The curvature of the energy in N for the spin-3/2 XXZ model on an open chain of four sites

The bonds ⟨ij⟩ are 1–2, 2–3, 3–4. H = Σ J [SᵢˣSⱼˣ + SᵢʸSⱼʸ + Δ SᵢᶻSⱼᶻ], in the sector whose total Sᶻ is N below its maximum. With E(N) the lowest eigenvalue, is G = E(N + 1) + E(N − 1) − 2E(N) positive?
  N = 2; J = 4; Δ = 1

Bounds are rounded outwards (lower ones down, upper ones up). Percentages come from the rounded numbers as printed.

Take N = 1. Turn sites 1 and 3 by π about z, which reverses the sign of the transverse terms (Marshall). Label each site by its number m of steps down from Sᶻ = 3/2, and write each coefficient as ψ times the root of the product of the binomial coefficients C(3, m). No off-diagonal element is positive, so by Perron–Frobenius some ground state is nonnegative and has every symmetry. Up to the site permutation (1 4)(2 3), the amplitudes (with their weights) are ψ₁ on 1000 (6), ψ₂ on 0100 (6). The weight w counts the configurations that share an amplitude, times that product. H is symmetric for the squared norm Σ wψ², and ⟨H⟩ = Σ wψ(Hψ)/Σ wψ². On the amplitudes, H acts as
  (Hψ)₁ = 21ψ₁ − 6ψ₂
  (Hψ)₂ = −6ψ₁ + 9ψ₂
For any positive ψ, the lowest level is a weighted average of the entry-by-entry ratios Hψ/ψ, as the overlap of ψ with that nonnegative ground state shows. So the least ratio is a lower bound (Barta), while ⟨H⟩ is an upper bound. ψ = (5, 12) gives Hψ = (33, 78), with ratios 6.6, 6.5. The least gives E(1) ≥ 13/2 = 6.5, and ⟨H⟩ = (990 + 5616)/(150 + 864) = 1101/169 ≤ 6.5148.

Take N = 2. The amplitudes (with their weights) are ψ₁ on 2000 (6), ψ₂ on 1100 (18), ψ₃ on 1010 (18), ψ₄ on 1001 (9), ψ₅ on 0200 (6), ψ₆ on 0110 (9). Now
  (Hψ)₁ = 15ψ₁ − 12ψ₂
  (Hψ)₂ = −4ψ₁ + 13ψ₂ − 6ψ₃ − 4ψ₅
  (Hψ)₃ = −6ψ₂ + 9ψ₃ − 6ψ₄ − 6ψ₆
  (Hψ)₄ = −12ψ₃ + 15ψ₄
  (Hψ)₅ = −12ψ₂ + 3ψ₅ − 12ψ₆
  (Hψ)₆ = −12ψ₃ − 8ψ₅ + 7ψ₆
ψ = (6, 12, 16, 8, 39, 30) gives Hψ = (−54, −120, −156, −72, −387, −294), with ratios of about −9, −10, −9.75, −9, −9.92, −9.8. The least gives E(2) ≥ −10, and ⟨H⟩ = (−1944 − 25920 − 44928 − 5184 − 90558 − 79380)/(216 + 2592 + 4608 + 576 + 9126 + 8100) = −4591/467 ≤ −9.8308.

Take N = 3. The amplitudes (with their weights) are ψ₁ on 3000 (2), ψ₂ on 2100 (18), ψ₃ on 2010 (18), ψ₄ on 2001 (18), ψ₅ on 1200 (18), ψ₆ on 1110 (54), ψ₇ on 1101 (54), ψ₈ on 1020 (18), ψ₉ on 0300 (2), ψ₁₀ on 0210 (18). Now
  (Hψ)₁ = 9ψ₁ − 18ψ₂
  (Hψ)₂ = −2ψ₁ + 11ψ₂ − 6ψ₃ − 8ψ₅
  (Hψ)₃ = −6ψ₂ + 3ψ₃ − 6ψ₄ − 12ψ₆
  (Hψ)₄ = −6ψ₃ + 9ψ₄ − 12ψ₇
  (Hψ)₅ = −8ψ₂ + 5ψ₅ − 12ψ₆ − 2ψ₉
  (Hψ)₆ = −4ψ₃ − 4ψ₅ + 5ψ₆ − 6ψ₇ − 4ψ₈ − 4ψ₁₀
  (Hψ)₇ = −4ψ₄ − 6ψ₆ + ψ₇ − 4ψ₈
  (Hψ)₈ = −12ψ₆ − 12ψ₇ − 3ψ₈ − 6ψ₁₀
  (Hψ)₉ = −18ψ₅ − 9ψ₉ − 18ψ₁₀
  (Hψ)₁₀ = −12ψ₆ − 6ψ₈ − 2ψ₉ − 9ψ₁₀
ψ = (3, 4, 7, 4, 8, 9, 6, 16, 39, 21) gives Hψ = (−45, −68, −135, −78, −178, −199, −128, −354, −873, −471), with ratios of about −15, −17, −19.29, −19.5, −22.25, −22.11, −21.33, −22.125, −22.38, −22.43. The least gives E(3) ≥ −157/7 ≥ −22.4286, and ⟨H⟩ = (−270 − 4896 − 17010 − 5616 − 25632 − 96714 − 41472 − 101952 − 68094 − 178038)/(18 + 288 + 882 + 288 + 1152 + 4374 + 1944 + 4608 + 3042 + 7938) ≤ −21.9977.

Hence G ≥ −22.4286 + 6.5 − 2·(−9.8308) = 3.733 and G ≤ −21.9977 + 6.5148 − 2·(−10) = 4.5171, a range of 19% of the uncertified numerical value 4.133. So G > 0, and at any chemical potential μ strictly between −16.3308 and −12.5978, E − μN is lower at N = 2 than at 1 or 3.